Magnetization curves of an Ising model on the triangular lattice, with J₁, J₂, J₃, J₄ and J₆

The infinite triangular lattice consists of the integer points (x, y), with metric R² = x² + xy + y². Each site has a spin σ = ±1, and H = Σ J σᵢσⱼ, counting each pair once, with couplings labelled by symmetry class.

class | R² | example | pairs per site
1 | 1 | (0,0) to (1,0) | 3
2 | 3 | (0,0) to (1,1) | 3
3 | 4 | (0,0) to (2,0) | 3
4 | 7 | (0,0) to (2,1) | 6
6 | 12 | (0,0) to (2,2) | 3

Bound the least energy per site E₀ at each magnetization M from 0 to 1/2, for (J₁, J₂, J₃, J₄, J₆) = (12, 4, 7, 1, 1).

With spatial averages M = ⟨σ⟩ and C = ⟨σᵢσⱼ⟩, the energy per site is E = 3J₁C₁ + 3J₂C₂ + 3J₃C₃ + 6J₄C₄ + 3J₆C₆. An inequality that holds in every state of a small cluster can be averaged over all the cluster's symmetry images. That makes it a linear constraint on these moments in any configuration, periodic or not. Below, a, b, c, … are the values on a cluster's sites, in order, and brackets give the classes of their pairs. Coexisting domains of two structures attain the chord between their points (M, E). Kanamori's method proves a chord to be E₀ by writing E minus the chord as a sum of nonnegative terms.

For (12, 4, 7, 1, 1), E = 36C₁ + 12C₂ + 21C₃ + 6C₄ + 3C₆. A search of periodic cells suggests these structures, with moments (M, C₁, C₂, C₃, C₄, C₆):
I: σ = −1 only where x − y ≡ 0, 1 mod 4 (4-site cell); (0, −1/3, 1/3, −1/3, 1/3, −1/3); E = −14
II: σ = −1 only at (0,0), (2,0), (0,1), (1,2), with periods (3,0), (0,3) (9-site 3×3 cell); (1/9, −1/3, 5/9, −1/3, −1/3, 5/9); E = −38/3
III: σ = −1 only where x − y ≡ 0 mod 3 (3-site √3×√3 cell); (1/3, −1/3, 1, −1/3, −1/3, 1); E = −6
IV: σ = −1 only at (0,0), (1,1), with periods (3,0), (0,3) (9-site 3×3 cell); (5/9, 1/9, 5/9, 1/9, 1/9, 5/9); E = 46/3

On the equilateral triangle a (0,0), b (2,0), c (0,2) [all pairs in class 3], ⟨(a+b+c)²⟩ = 3 + 6C₃ ≥ 1, as the sum is odd, so L₁ = 1 + 3C₃ ≥ 0.
On the equilateral triangle a (0,0), b (1,0), c (0,1) [all pairs in class 1], (a+b+c)² ≥ 1 gives L₂ = 1 + 3C₁ ≥ 0.
On a (0,0), b (1,0), c (2,0), d (0,1), e (1,1), f (2,1), g (0,2), k (1,2), l (2,2), add these lines, whose means follow the arrows:
  ab + ad + bc + bd + be + ce + cf + de + dg + ef + eg + ek + fk + fl + gk + kl → 16C₁
  ae + bf + bg + cd + ck + dk + el + fg → 8C₂
  ac + ag + bk + cg + cl + df + gl → 7C₃
  af + ak + bl + dl → 4C₄
  al → C₆
Over 2⁹ states the least sum is −4, so L₃ = 4 + 16C₁ + 8C₂ + 7C₃ + 4C₄ + C₆ ≥ 0.
On a (0,0), b (1,0), c (2,0), d (3,0), e (0,1), f (−1,2), g (0,2), k (1,2), l (2,2), add:
  −2(a + c + d + e + f + k + l) − 3(b + g) → −20M
  3(be + eg) + 2(ae + bc + ef + gk) + ab + cd + fg + kl → 18C₁
  2(bg + ce + ck + ek) → 8C₂
  4(ag + bd + bf + bk + cg + gl) + 3(ac + cl + dk + fk) → 36C₃
  2(de + el) + ak + bl + cf + dg → 8C₄
  3(al + df) → 6C₆
Over 2⁹ states the least sum is −16, so L₄ = 8 − 10M + 9C₁ + 4C₂ + 18C₃ + 4C₄ + 3C₆ ≥ 0.
On a (0,−1), b (2,−1), c (0,0), d (1,0), e (2,0), f (0,1), g (1,1), k (2,1), l (0,2), add:
  −(a + b + c + d + e + g + k + l) − 2f → −10M
  2(cf + df + fg) + ac + bd + be + cd + de + dg + eg + ek + fl + gk + gl → 17C₁
  bc + bg + cg + dl + ef → 5C₂
  3(af + bf) + 2(ab + bk + fk) + ce + cl + el → 15C₃
  ag + ck → 2C₄
  2ak → 2C₆
Over 2⁹ states the least sum is −9, so L₅ = 9 − 10M + 17C₁ + 5C₂ + 15C₃ + 2C₄ + 2C₆ ≥ 0.
On a (0,0), b (1,0), c (2,0), d (3,0), e (0,1), f (1,1), g (2,1), k (0,2), l (1,2), m (2,2), add:
  −(a + b + c + d + e + f + g + k + l + m) → −10M
  2(ae + ek) + ab + bc + be + bf + cd + cf + cg + dg + ef + fg + fk + fl + gl + gm + kl + lm → 20C₁
  af + bg + bk + ce + cl + df + el + fm + gk → 9C₂
  2(ak + km) + ac + bd + bl + ck + cm + dl + eg → 11C₃
  2em + ag + al + bm → 5C₄
  2am → 2C₆
Over 2¹⁰ states the least sum is −7, so L₆ = 7 − 10M + 20C₁ + 9C₂ + 11C₃ + 5C₄ + 2C₆ ≥ 0.
Chord I–II is not proved: E − (12M − 1362/95) = (26/95)L₁ + (196/95)L₂ + (51/95)L₃ + (6/95)L₄ + (66/95)L₅ + (42/95)L₆ ≥ 0 falls 32/95 short, at moments (23/285, −1/3, 29/57, −1/3, −7/57, 5/57) for which no structure was found.
On a (0,0), b (1,0), c (2,0), d (0,1), e (1,1), f (0,2) [ab, ad, bc, bd, be, ce, de, df, ef in class 1; ae, bf, cd in 2; ac, af, cf in 3], ⟨(a+b+c+d+e+f−1)²⟩ = 7 − 12M + 18C₁ + 6C₂ + 6C₃ ≥ 1, so L₇ = 1 − 2M + 3C₁ + C₂ + C₃ ≥ 0.
On a (0,0), b (1,0), c (2,0), d (0,1), e (0,2), f (2,2), add:
  −(a + b + c + d + e + f) → −6M
  ab + ad + bc + bd + de → 5C₁
  be + cd → 2C₂
  ac + ae + ce + cf + ef → 5C₃
  bf + df → 2C₄
  af → C₆
Over 2⁶ states the least sum is −3, so L₈ = 3 − 6M + 5C₁ + 2C₂ + 5C₃ + 2C₄ + C₆ ≥ 0.
Chord II–III is exact, as E − (30M − 16) = L₂ + 6L₇ + 3L₈ ≥ 0.
On (0,0), (1,0) [in class 1], L₉ = ⟨(1−a)(1−b)⟩ = 1 − 2M + C₁ ≥ 0.
On the sites of L₇, ⟨(a+b+c+d+e+f−3)²⟩ = 15 − 36M + 18C₁ + 6C₂ + 6C₃ ≥ 1, so L₁₀ = 7 − 18M + 9C₁ + 3C₂ + 3C₃ ≥ 0.
On the sites of L₈, add:
  −3(a + b + c + d + e + f) → −18M
  ab + ad + bc + bd + de → 5C₁
  be + cd → 2C₂
  ac + ae + ce + cf + ef → 5C₃
  bf + df → 2C₄
  af → C₆
Over 2⁶ states the least sum is −7, so L₁₁ = 7 − 18M + 5C₁ + 2C₂ + 5C₃ + 2C₄ + C₆ ≥ 0.
Chord III–IV is exact, as E − (96M − 38) = 3L₉ + 2L₁₀ + 3L₁₁ ≥ 0.

So in a field, with energy E − hM, M = 1/3 for 30 < h < 96. This leaves out the structures next to an unproved chord. A linear program at fixed M also bounds E₀, starting from the range that the one-site moment leaves each term alone (Fréchet's inequalities). The table gives its bound at the M of I, II and III as larger clusters are admitted, and the worst gap there, relative to the 44/3 by which III beats a random arrangement with the same M, which has E = 26/3.

M | 0 | 1/9 | 1/3 | gap
each term alone (Fréchet) | −78 | −182/3 | −26 | 436%
plus L on ≤ 3 sites | −40 | −106/3 | −26 | 177%
plus L on ≤ 6 sites | −16 | −38/3 | −6 | 14%
plus L on ≤ 9 sites | −806/57 | −38/3 | −6 | 0.96%
plus L on ≤ 10 sites | −806/57 | −38/3 | −6 | 0.96%

The searches whose results were kept took 0.9 s.